A ground-state mean from energy bounds: a compass model in a field on a star with four arms

Each site has a spin ½ with Pauli matrices X, Y, Z, and a string is a product of these. Enclose ⟨O⟩ in any ground state, for
  (a) H = −X₁X₂ − Z₁Z₃ − X₁X₄ − Y₁Y₅ − X₁ − X₂ − X₃ − X₄ − X₅
    O = X₁X₂ + X₁X₄
  (b) H = −X₁X₂ − 3X₁X₃ − Z₁Z₄ − Y₁Y₅ − 2Z₁ − 2Z₂ − Z₃ − 2Z₄ − 2Z₅
    O = Z₁Z₄
  (c) H = −X₁X₂ − X₁X₃ − Z₁Z₄ − Y₁Y₅ − Z₁ − Z₂ − Z₃ − Z₄ − Z₅
    O = X₁X₂ + X₁X₃

Bounds are rounded outwards (lower ones down, upper ones up). Percentages come from the rounded numbers as printed.

(a) For an upper bound, take these blocks side by side (unnormalized, with Z = 1 on ↑):
  4|↑↑↑⟩ + 5|↑↑↓⟩ + 3|↑↓↑⟩ + 4|↑↓↓⟩ + 4|↓↑↑⟩ + 3|↓↑↓⟩ + 5|↓↓↑⟩ + 4|↓↓↓⟩ on sites 1, 3 and 5, with ⟨X₁⟩ = 31/33, ⟨X₃⟩ = ⟨X₅⟩ = 32/33, ⟨Y₁Y₅⟩ = ⟨Z₁Z₃⟩ = 8/33
  |↑⟩ + |↓⟩ on site 2, with ⟨X₂⟩ = 1
  |↑⟩ + |↓⟩ on site 4, with ⟨X₄⟩ = 1
A term's mean is the product of its parts' means in the blocks. This gives ⟨H⟩ = −31/33 − 8/33 − 31/33 − 8/33 − 31/33 − 1 − 32/33 − 1 − 32/33 = −239/33 ≤ −7.2424.

If K = H + λO has ⟨K⟩ ≥ L in every state, then in a ground state λ⟨O⟩ is at least L minus the trial energy.

For λ = 1/2, K = −(1/2)X₁X₂ − Z₁Z₃ − (1/2)X₁X₄ − Y₁Y₅ − X₁ − X₂ − X₃ − X₄ − X₅. On any set of mutually anticommuting strings P, Σ⟨P⟩² ≤ 1, because the operator Σ⟨P⟩P has the mean Σ⟨P⟩² and squares to that same number. These inequalities can be added with weights. The weighted sets
  2 × {X₂}
  2 × {Z₁Z₃, X₃}
  2 × {X₄}
  1 × {X₁X₂, Z₁Z₃, Y₁Y₅}
  1 × {Z₁Z₃, X₁X₄, Y₁Y₅}
  2 × {Z₁Z₃, Y₁Y₅, X₁}
  2 × {Y₁Y₅, X₅}
add up to ⟨X₁X₂⟩² + 6⟨Z₁Z₃⟩² + ⟨X₁X₄⟩² + 6⟨Y₁Y₅⟩² + 2⟨X₁⟩² + 2⟨X₂⟩² + 2⟨X₃⟩² + 2⟨X₄⟩² + 2⟨X₅⟩² ≤ 12. By Cauchy–Schwarz, with each squared coupling divided by its coefficient in that sum,
  ⟨K⟩² ≤ 12·((1/4)/1 + 1/6 + (1/4)/1 + 1/6 + 1/2 + 1/2 + 1/2 + 1/2 + 1/2) = 40,
so ⟨O⟩ ≥ (−√40 + 7.2424)/(1/2) ≥ 1.835.

For λ = −1/2, K = −(3/2)X₁X₂ − Z₁Z₃ − (3/2)X₁X₄ − Y₁Y₅ − X₁ − X₂ − X₃ − X₄ − X₅. The weighted sets
  2 × {X₂}
  2 × {Z₁Z₃, X₃}
  2 × {X₄}
  3 × {X₁X₂, Z₁Z₃, Y₁Y₅}
  3 × {Z₁Z₃, X₁X₄, Y₁Y₅}
  2 × {Z₁Z₃, Y₁Y₅, X₁}
  2 × {Y₁Y₅, X₅}
add up to 3⟨X₁X₂⟩² + 10⟨Z₁Z₃⟩² + 3⟨X₁X₄⟩² + 10⟨Y₁Y₅⟩² + 2⟨X₁⟩² + 2⟨X₂⟩² + 2⟨X₃⟩² + 2⟨X₄⟩² + 2⟨X₅⟩² ≤ 16. By Cauchy–Schwarz,
  ⟨K⟩² ≤ 16·((9/4)/3 + 1/10 + (9/4)/3 + 1/10 + 1/2 + 1/2 + 1/2 + 1/2 + 1/2) = 336/5,
so ⟨O⟩ ≤ (√(336/5) − 7.2424)/(1/2) ≤ 1.911.

Hence 1.835 ≤ ⟨O⟩ ≤ 1.911, which is 1.9% of [−2, 2]. Numerically (uncertified) ⟨O⟩ ≈ 1.886.

(b) For an upper bound, take these blocks side by side:
  6|↑↑↑⟩ + |↑↓↓⟩ + 2|↓↑↓⟩ + |↓↓↑⟩ on sites 1, 2 and 3, with ⟨Y₁⟩ = 0, ⟨Z₁⟩ = ⟨Z₃⟩ = 16/21, ⟨Z₂⟩ = 19/21, ⟨X₁X₂⟩ = 8/21, ⟨X₁X₃⟩ = 13/21
  |↑⟩ on site 4, with ⟨Z₄⟩ = 1
  |↑⟩ on site 5, with ⟨Y₅⟩ = 0, ⟨Z₅⟩ = 1
This gives ⟨H⟩ = −8/21 − 3·(13/21) − 16/21 − 2·(16/21) − 2·(19/21) − 16/21 − 2 − 2 = −233/21 ≤ −11.0952.

For λ = 1, K = −X₁X₂ − 3X₁X₃ − Y₁Y₅ − 2Z₁ − 2Z₂ − Z₃ − 2Z₄ − 2Z₅. The weighted sets
  3 × {X₁X₂, Z₂}
  2 × {X₁X₃, Z₃}
  3 × {Z₄}
  4 × {X₁X₃, Y₁Y₅, Z₁}
  3 × {Y₁Y₅, Z₅}
add up to 3⟨X₁X₂⟩² + 6⟨X₁X₃⟩² + 7⟨Y₁Y₅⟩² + 4⟨Z₁⟩² + 3⟨Z₂⟩² + 2⟨Z₃⟩² + 3⟨Z₄⟩² + 3⟨Z₅⟩² ≤ 15. By Cauchy–Schwarz,
  ⟨K⟩² ≤ 15·(1/3 + 9/6 + 1/7 + 4/4 + 4/3 + 1/2 + 4/3 + 4/3) = 785/7,
so ⟨O⟩ ≥ (−√(785/7) + 11.0952) ≥ 0.505.

For λ = −4, K = −X₁X₂ − 3X₁X₃ − 5Z₁Z₄ − Y₁Y₅ − 2Z₁ − 2Z₂ − Z₃ − 2Z₄ − 2Z₅. The weighted sets
  2 × {X₁X₂, Z₂}
  1 × {X₁X₃, Z₃}
  2 × {Z₄}
  1 × {X₁X₂, Z₁Z₄, Y₁Y₅}
  4 × {X₁X₃, Z₁Z₄, Y₁Y₅}
  2 × {X₁X₃, Y₁Y₅, Z₁}
  2 × {Y₁Y₅, Z₅}
add up to 3⟨X₁X₂⟩² + 7⟨X₁X₃⟩² + 5⟨Z₁Z₄⟩² + 9⟨Y₁Y₅⟩² + 2⟨Z₁⟩² + 2⟨Z₂⟩² + ⟨Z₃⟩² + 2⟨Z₄⟩² + 2⟨Z₅⟩² ≤ 14. By Cauchy–Schwarz,
  ⟨K⟩² ≤ 14·(1/3 + 9/7 + 25/5 + 1/9 + 4/2 + 4/2 + 1 + 4/2 + 4/2) = 1982/9,
so ⟨O⟩ ≤ (√(1982/9) − 11.0952)/4 ≤ 0.937.

Hence 0.505 ≤ ⟨O⟩ ≤ 0.937, which is 22% of [−1, 1]. Numerically ⟨O⟩ ≈ 0.765.

(c) For an upper bound, start from the state with Z₁ = Z₂ = Z₃ = Z₄ = Z₅ = 1. With c = cos θ and s = sin θ, U = exp(iθG/2) has U†PU = cP + i·sPG if P anticommutes with G. Apply U in turn for
  G = X₁Y₅, c₁ = 24/25, s₁ = 7/25
  G = X₁Y₂, c₂ = 24/25, s₂ = −7/25
  G = X₁Y₃, c₃ = 24/25, s₃ = −7/25
Only products of the fixed strings have nonzero means in the starting state, so ⟨X₁X₂⟩ = −s₂ = 7/25, ⟨X₁X₃⟩ = −s₃ = 7/25, ⟨Z₁Z₄⟩ = ⟨Z₁⟩ = c₁c₂c₃ = 13824/15625, ⟨Y₁Y₅⟩ = s₁c₂c₃ = 4032/15625, ⟨Z₂⟩ = c₂ = 24/25, ⟨Z₃⟩ = c₃ = 24/25, ⟨Z₄⟩ = 1, ⟨Z₅⟩ = c₁ = 24/25. This gives ⟨H⟩ = −7/25 − 7/25 − 13824/15625 − 4032/15625 − 13824/15625 − 24/25 − 24/25 − 1 − 24/25 ≤ −6.4675.

For λ = 1/2, K = −(1/2)X₁X₂ − (1/2)X₁X₃ − Z₁Z₄ − Y₁Y₅ − Z₁ − Z₂ − Z₃ − Z₄ − Z₅. The weighted sets
  1 × {X₁X₂, Z₂}
  1 × {X₁X₃, Z₃}
  1 × {Z₄}
  1 × {X₁X₂, Z₁Z₄, Y₁Y₅}
  1 × {X₁X₃, Y₁Y₅, Z₁}
  1 × {Y₁Y₅, Z₅}
add up to 2⟨X₁X₂⟩² + 2⟨X₁X₃⟩² + ⟨Z₁Z₄⟩² + 3⟨Y₁Y₅⟩² + ⟨Z₁⟩² + ⟨Z₂⟩² + ⟨Z₃⟩² + ⟨Z₄⟩² + ⟨Z₅⟩² ≤ 6. By Cauchy–Schwarz,
  ⟨K⟩² ≤ 6·((1/4)/2 + (1/4)/2 + 1 + 1/3 + 1 + 1 + 1 + 1 + 1) = 79/2,
so ⟨O⟩ ≥ (−√(79/2) + 6.4675)/(1/2) ≥ 0.365.

For λ = −1, K = −2X₁X₂ − 2X₁X₃ − Z₁Z₄ − Y₁Y₅ − Z₁ − Z₂ − Z₃ − Z₄ − Z₅. The weighted sets
  3 × {X₁X₂, Z₂}
  3 × {X₁X₃, Z₃}
  2 × {Z₄}
  3 × {X₁X₂, Z₁Z₄, Y₁Y₅}
  3 × {X₁X₃, Y₁Y₅, Z₁}
  2 × {Y₁Y₅, Z₅}
add up to 6⟨X₁X₂⟩² + 6⟨X₁X₃⟩² + 3⟨Z₁Z₄⟩² + 8⟨Y₁Y₅⟩² + 3⟨Z₁⟩² + 3⟨Z₂⟩² + 3⟨Z₃⟩² + 2⟨Z₄⟩² + 2⟨Z₅⟩² ≤ 16. By Cauchy–Schwarz,
  ⟨K⟩² ≤ 16·(4/6 + 4/6 + 1/3 + 1/8 + 1/3 + 1/3 + 1/3 + 1/2 + 1/2) = 182/3,
so ⟨O⟩ ≤ (√(182/3) − 6.4675) ≤ 1.322.

Hence 0.365 ≤ ⟨O⟩ ≤ 1.322, which is 24% of [−2, 2]. Numerically ⟨O⟩ ≈ 0.658.